Whole electrons as constraints: SnF₂ as the Sn–F1 bond stretches, (4e, 4o)

The model geometry is C2v, with these bond lengths in Å: each Sn–F 1.95. Angle: F1–Sn–F2 96°. From there Sn–F1 is set to r = 1.95, 3.9, 4.9 and 6.2 Å, the pieces moving rigidly. At each point H is the Coulomb Hamiltonian of 4 electrons in the 4 active orbitals of a ¹A′ CASSCF/def2-SVP (core potential on Sn) solution, with 18 inner orbitals (13 a′, 5 a″) kept full. This finite model is defined by its integrals in double precision, and its lower bounds say nothing about the continuum.

The active orbitals are rotated to diagonalize their Löwdin population on one side of the bond, A (F1), assigned to A if that exceeds ½, and made natural within each side. At 6.2 Å, A has orbital 1 of these (Cs labels):
1 (a′): F1 2p
2 (a′): Sn 5s
3 (a′): Sn 5p
4 (a″): Sn 5pπ

E(r) is H's lowest singlet eigenvalue, in millihartree (mEh) from −412.166 hartree, and the stretching energy is E(6.2 Å) − E(1.95 Å). Do the density-matrix lower bounds share out fractions of an electron, and what does it buy to forbid that?

Energy bounds are rounded outwards (lower ones down, upper ones up). The gaps and percentages that follow come from the printed numbers, and are rounded up where marked ≤.

⟨H⟩ is linear in the one- and two-electron density matrices (the moments), so its minimum under conditions that every state obeys is a lower bound, here certified in interval arithmetic. The minimizing moments are called the optimum. With annihilators a, occupations n = a†a and their total N, ⟨B†B⟩ ≥ 0 for any linear combination B of monomials aa (D), a†a† (Q) or a†a (G). For aaa (T1) or a†aa (T2), the three-electron terms cancel in ⟨B†B + BB†⟩ ≥ 0. The moments are spin-invariant, and obey the sum rules ⟨X(N − 4)⟩ = ⟨XS_z⟩ = 0 for X = 1 or a†a.

A count K, meaning a sum of occupations with integer coefficients, has integer eigenvalues, so ⟨(K − j)(K − j − 1)⟩ ≥ 0 for every whole j. This cut is linear in the moments. It says that if ⟨K⟩ has the fractional part f, then K's variance is at least f(1 − f), where G only asks for 0.

Full CI gives a numerically exact trial state Ψ, and a stretching energy of 152.647 mEh. Each lower bound below is followed by its gap to the trial energy, as a share of that. N_A counts the active electrons on A, and is listed by its mean and variance (rounded and uncertified).
r | E ≤ | N_A in Ψ | E ≥ by DQG | its N_A | E ≥ by DQG+T1+T2 | its N_A
1.95 Å | 0.084 | 1.449, 0.330 | −0.090 (0.11%) | 1.449, 0.330 | 0.083 (≤ 0.00066%) | 1.449, 0.330
3.9 Å | 148.934 | 1.028, 0.030 | 148.568 (0.24%) | 1.028, 0.030 | 148.933 (≤ 0.00066%) | 1.028, 0.030
4.9 Å | 152.436 | 1.001, 0.002 | 151.684 (0.49%) | 1.001, 0.001 | 152.435 (≤ 0.00066%) | 1.001, 0.002
6.2 Å | 152.731 | 1.000, 0.000 | 151.825 (0.59%) | 1.000, 0.000 | 152.730 (≤ 0.00066%) | 1.000, 0.000
At 6.2 Å neither optimum clearly breaks the cut for N_A, but other counts can still be too sharp.

At 6.2 Å, Ψ has the leading weights |1210⟩ 0.979, |1012⟩ 0.021 (digits are occupations), and the mean occupations 1.00, 1.96, 1.00, 0.04. The DQG optimum has 1.00, 1.95, 1.00, 0.05. A search over coefficients 0 and ±1 now adds, at first one at a time, cuts that are violated by over 0.001 (n with no arrow counts both spins). Each line describes the optimum under the cuts above it, only the first few are shown, and a sum marked ≈ was taken before rounding. From DQG, each line's cut is the best of up to six tried.

From DQG, where E ≥ 151.825:
K = n₂↑ + n₃↓ + n₄↓ − n₂↓ − n₄↑ has the mean 0.976 + 0.500 + 0.024 − 0.976 − 0.024 ≈ 0.500 and, from its terms' variances and covariances, the variance 0.023 + 0.250 + 0.023 + 0.023 + 0.023 + 2(−0.004 − 0.023 − 0.023 + 0.023 − 0.004 − 0.004 − 0.004 + 0.023 − 0.023 − 0.023) ≈ 0.220, below 0.500×0.500 = 0.250 (in Ψ, 0.500 and 0.250). Imposing ⟨K(K − 1)⟩ ≥ 0 gives E ≥ 152.717, with 98% of the gap closed.
K = n₂↓ + n₃ + n₄ − n₁ has the mean 1.0208 and the variance 0.0185, below 0.0208×0.9792 = 0.0204 (in Ψ, 1.0209 and 0.0205). Imposing ⟨(K − 1)(K − 2)⟩ ≥ 0 gives E ≥ 152.720, with 99% of the gap closed so far.

At 3.9 Å, the orbitals are 1 [F1 2p, a′], 2 [Sn 5s, a′], 3 [Sn 5p, a′] and 4 [Sn 5pπ, a″], with the first on A. Ψ has the leading weights |1210⟩ 0.948, |2200⟩ 0.029, |1012⟩ 0.020, |0220⟩ 0.0014, and the mean occupations 1.03, 1.96, 0.97, 0.04. The DQG optimum has 1.03, 1.95, 0.97, 0.05.

From DQG, where E ≥ 148.568:
K = n₁↑ + n₂↑ − n₂↓ has the mean 0.5139 and the variance 0.2401, below 0.5139×0.4861 = 0.2498 (in Ψ, 0.5142 and 0.2503). Imposing ⟨K(K − 1)⟩ ≥ 0 gives E ≥ 148.701, with 36% of the gap closed.

The lower bounds after up to 10 such cuts each, with the share of each gap that the cut for N_A alone closes, and that all of them close (– if the search found none violated by over 0.001 at the start, or there was no gap):
r | DQG and cuts | N_A alone | all cuts | DQG+T1+T2 and cuts | N_A alone | all cuts
1.95 Å | −0.090 (0.11%) | – | – | 0.083 (≤ 0.00066%) | – | –
3.9 Å | 148.701 (0.15%) | – | 36% | 148.933 (≤ 0.00066%) | – | –
4.9 Å | 152.397 (0.026%) | – | 95% | 152.435 (≤ 0.00066%) | – | –
6.2 Å | 152.720 (0.0072%) | – | 99% | 152.730 (≤ 0.00066%) | – | –

At 6.2 Å, DQG with cuts (0.6 s, the whole search included) is still looser than DQG+T1+T2 without (0.08 s). In this orbital space the stretching energy is at least 151.825 − 0.084 = 151.741 mEh by DQG, and at least 152.730 − 0.084 = 152.646 by DQG+T1+T2.